Boundary terms in a cluster bound for the attractive Hubbard model on the sawtooth chain at n = 1

Spin-½ electrons move on an infinite one-dimensional lattice with sites A and B in each cell. Each cell's bonds, with the far end's cell offset in brackets, are of two types:
  α (base): A–A(1), with t = 1
  β (teeth): A–B, B–A(1), with t = 2
Coordination numbers are 4 for A, and 2 for B.

  H = −Σ_bonds t T_ij + Σ_sites U d_i,

with T_ij = Σ_σ (c†_iσ c_jσ + h.c.), n_i = n_i↑ + n_i↓ and d_i = n_i↑ n_i↓. Here U = −4. There is n = 1 electron per site, and e is the ground-state energy per site.

Take the cluster A0 B0 A1 B1, with sites numbered 1 to 4 in that order. Sites are named by position, so B1 is site B of cell 1. Which equalities between the means of equivalent operators raise its lower bound on e most, once the weights of H's own terms are optimized?

Bounds are rounded outwards (lower ones down, upper ones up). Gaps and percentages come from the printed numbers.

Averaging a ground state over the lattice's symmetries keeps its energy and gives equivalent terms equal means. So if a cluster operator h has the same total coefficient, for each type of term, as one cell of H − μ Σ n_i, then 2e − 2μ = ⟨h⟩, which is at least the lowest level λ of h over all sectors of particle number and Sᶻ. Each bound has its own best μ, and a cluster's means refer to a mixture of the lowest states of h with the right density. The cluster has the bonds α 13, β 12 23 34. Equal weights give
  h = −T_13 − (4/3)(T_12 + T_23 + T_34) − 2(d_1 + d_2 + d_3 + d_4) − μ[0.5(n_1 + n_2 + n_3 + n_4)],
and e ≥ −4.3565 at μ ≈ −0.04. The largest sector has 36 states. Some of the means that should agree are (uncertified)
  d_1 0.218, d_3 0.197;
  d_2 0.248, d_4 0.643;
  T_12 1.585, T_23 0.966, T_34 1.414;
  n_2 0.874, n_4 1.550.
The optimized weights, at μ = −0.44, round to
  h = −T_13 − 1.54 T_12 − 2 T_23 − 0.46 T_34 − 0.93 d_1 − 3.07 d_3 − 4.5 d_2 + 0.5 d_4 − 0.33 n_1 + 0.77 n_3 + 0.61 n_2 − 0.17 n_4.
With 0, 1, 2, … electrons the lowest levels are about 0.00, −2.72, −6.82, −7.092, −7.092, −7.095, −7.00, −6.69, −6.24. The proved minimum gives e ≥ [−7.0949 − 0.44 × 2]/2 ≥ −3.9875. A separate certificate, not shown, has less rounded coefficients, and its own minimum over all particle numbers gives −3.9862.

Upper bounds come from trial states. Uncorrelated sites, filled at random so as to minimize just the on-site terms, have energy −2. A Hartree–Fock state with no appreciable local spins and about equal densities on equivalent sites gives e ≤ −3.7635. Matrix-product states of bond dimension 16 and 40 give e ≤ −3.8669 and −3.8670. A gap is the distance from a lower bound to −3.8670, relative to the energy −2 + 3.8670 = 1.8670 gained over the uncorrelated sites.

If operators F and G are equivalent in the lattice, a multiple of F − G may be added to h, and the best one forces ⟨F⟩ = ⟨G⟩. We write X_ij = Σ_σ (c†_iσ c_jσ + h.c.) n_i,−σ and R_kij = c†_k↑ c†_k↓ (c_i↓ c_j↑ + c_j↓ c_i↑) + h.c. For the five types of operator whose means disagree most, among simple ones on up to three orbitals, imposing just the most violated relation gives
  R_234 − R_423, with mean 0.239: e ≥ −3.9662;
  X_34 − X_12, with mean 0.135: e ≥ −3.9626;
  n_4 T_23 − n_2 T_34, with mean 0.107: e ≥ −3.9814;
  X_43 − X_23, with mean 0.066: e ≥ −3.9748;
  d_4 T_23 − d_2 T_34, with mean 0.055: e ≥ −3.9817.
Each step below makes such trials and keeps the best, reoptimizing all coefficients. An arrow is a translation, and ~ another symmetry.
step | F | G | their sites | ⟨F⟩, ⟨G⟩ before | both after | lower bound | its rise as a share of the starting gap
1 | X_34 | X_12 | A1 B1 → A0 B0 | 0.674, 0.539 | 0.674 | −3.9626 | 20%
2 | n_3 d_4 | n_1 d_2 | A1 B1 → A0 B0 | 0.146, 0.139 | 0.142 | −3.9621 | 0.4%
3 | n_1 d_3 | n_3 d_1 | A0 A1 ~ A1 A0 | 0.353, 0.349 | 0.350 | −3.9619 | 0.2%
4 | R_123 | R_312 | A0 B0 A1 ~ A1 A0 B0 | 0.001, −0.002 | −0.0003 | −3.9618 | 0.1%
5 | n_2 T_34 | n_4 T_23 | B0 A1 B1 ~ B1 B0 A1 | 1.350, 1.344 | 1.347 | −3.9618 | 0%

Optimizing the weights of H's terms imposes 6 relations and gives −3.9862. Whole families, with S_i the spin at i, P_ij = c†_i↑ c†_i↓ c_j↓ c_j↑ + h.c., Y_ij = Σ_σ (c†_iσ c_jσ + h.c.)(n_i,−σ − n_j,−σ)² and S_ij = ½ c†_i σ c_j + h.c. (σ being the Pauli matrices), add to that:
family | more relations | lower bound | share of that gap closed
+ X_ij | 6 | −3.9619 | 20%
+ n_i d_j | 6 | −3.9644 | 18%
+ R_kij | 2 | −3.9661 | 17%
+ d_i d_j | 2 | −3.9690 | 14%
+ n_k T_ij | 2 | −3.9769 | 7.8%
+ d_k T_ij | 2 | −3.9796 | 5.5%
+ S_k·S_ij | 2 | −3.9838 | 2.0%
+ d_k S_i·S_j | 2 | −3.9850 | 1.0%
+ P_ij | 2 | −3.9857 | 0.4%
+ n_k S_i·S_j | 2 | −3.9857 | 0.4%
+ S_i·S_j | 2 | −3.9857 | 0.4%
+ Y_ij | 2 | −3.9858 | 0.3%
+ n_i n_j | 2 | −3.9860 | 0.2%
+ the families on up to two orbitals together | 22 | −3.9618 | 20%
+ the families on up to three orbitals together | 34 | −3.9618 | 20%
The first eight families' largest mismatches at the optimized weights are X_34 0.674 against X_12 0.539; n_2 d_1 0.200 against n_4 d_3 0.146; R_234 0.115 against R_423 −0.124; d_1 d_2 0.066 against d_3 d_4 0.029; n_4 T_23 1.396 against n_2 T_34 1.289; d_4 T_23 0.466 against d_2 T_34 0.411; S_3·S_12 −0.061 against S_1·S_23 −0.073; d_2 S_3·S_4 −0.041 against d_4 S_2·S_3 −0.045.
The last row took <0.1 s from a warm start, and the five chosen relations reach 100% of its gain over their starting point.

The gap 0.0948 of the best bound splits among the terms of H by the difference of their uncertified means:
term | coefficient per site | mean in the bound | in the best trial state | part of the gap
d_i on A | −2 | 0.3169 | 0.1879 | 0.258
d_i on B | −2 | 0.3169 | 0.4596 | −0.285
T_ij on α bonds | −0.5 | 0.0000 | 0.5062 | −0.253
T_ij on β bonds | −2 | 1.3471 | 1.1595 | 0.375

Result: −3.9618 ≤ e ≤ −3.8670, a gap of 5.1%. The lower bound comes from step 5, by a separate certificate that is not shown. The best mean-field energy found, −3.7635, is too high by 0.1035 to 0.1983.